Extinction rate of a population with infection, one-way infection and coalescence

Each site of an infinite chain is empty (0) or holds a particle (1). Strings of adjacent sites change as follows:
1 → 0 at rate 1
10 → 11 and 01 → 11 at rate 0.5 each
10 → 11 at rate 0.5
11 → 10 and 11 → 01 at rate 0.5 each
Bound the gap α above the empty state: the supremum of the rates at which the mean particle number decays exponentially from every finite start.

Bounds are rounded outwards (lower ones down, upper ones up). The percentage width comes from the printed bounds.

Let [w] count the occurrences of a pattern w, with * for any site, and let a prime denote the expected rate of change. Empty sites can be eliminated, as in [10] = [1] − [11]. Then
[1]′ = 0.5[1] − 2.5[11]
[11]′ = 1.5[1] − 4.5[11] + 1.5[1*1] − 2.5[111]
[1*1]′ = 1.5[11] − 2[1*1] − 2.5[111] + 1.5[1**1] − [1*11] − 1.5[11*1]
[111]′ = 1.5[11] + 1.5[1*1] − 8[111] + [1*11] + 0.5[11*1] − 2.5[1111]

Lower bounds. These equations need not close. It is enough to find a combination F, at least a multiple of the particle number, with F′ ≤ −γF in every finite configuration; then α ≥ γ.
- F = [1] has F′ = 0.5[1] − 2.5[11]. On the configurations 1, 11, 101, 111, 1001, 1011, 1101, 1111, −F′/F is −0.50, 0.75, −0.50, 1.17, −0.50, 0.33, 0.33, 1.38. In general −F′ + 0.5F = 2.5[11] ≥ 0, which does not show decay.
- F = 15[1] − 7[11] = 8[1] + 7[01] has F′ = −3[1] − 6[11] − 10.5[1*1] + 17.5[111]. On the configurations 1, 11, 101, 111, 1001, 1011, 1101, 1111, −F′/F is 0.20, 0.52, 0.55, 0.45, 0.20, 0.67, 0.67, 0.41. In general −F′ − 0.2F = 0.4[11] + 7[011] + 10.5[101] ≥ 0, so α ≥ 0.2.
- F = 30[1] − 18[11] − 6[1*1] + 7[111] = 13[1] + 10[01] + 6[001] + [010] has F′ = −12[1] + 7.5[11] − 4.5[1*1] + 4[111] − 9[1**1] + 13[1*11] + 12.5[11*1] − 17.5[1111]. On the configurations 1, 11, 101, 111, 1001, 1011, 1101, 1111, −F′/F is 0.40, 0.39, 0.53, 0.39, 0.55, 0.44, 0.45, 0.40. In general −F′ − 0.37F = 0.09[1] + 0.81[010] + 0.1[111] + 0.78[0011] + 3.5[0101] + 9[1001] + 3.22[1010] + [1111] ≥ 0, so α ≥ 0.37.

Upper bounds. Ending the process once its particles span more than 3 sites only speeds the decay. The shapes 1, 11, 101, 111 then have the generator G = [[−2.5,1.5,0,0], [3,−4.5,0,1.5], [2,0,−5,1.5], [0,3,2,−6.5]]. The vector f = (21, 24, 16, 18) has −Gf = (16.5, 18, 11, 13) ≤ 0.786f, so α ≤ 0.786. Widths 2, 4, 6, 9, 12 with f optimized give 1.16, 0.604, 0.482, 0.435, 0.4250 (the last in 4 s).

An F with F′ ≥ −γF likewise gives α ≤ γ. Linear programs over the patterns up to each length, verified in integers, give:
length | α ≥ | α ≤ | seconds
1 | fails (≈ −0.50) | 2.00 | 0.2
2 | 0.208 | 0.911 | 0.2
3 | 0.394 | 0.618 | 0.2
4 | 0.4173 | 0.507 | 0.2
5 | 0.4209 | 0.466 | 0.3
6 | 0.4219 | 0.447 | 0.4
8 | 0.4223 | 0.4303 | 5

So 0.4223 ≤ α ≤ 0.4250, a width of 0.64% of the upper bound. Of the lengths tried, 2 is the first to prove exponential extinction.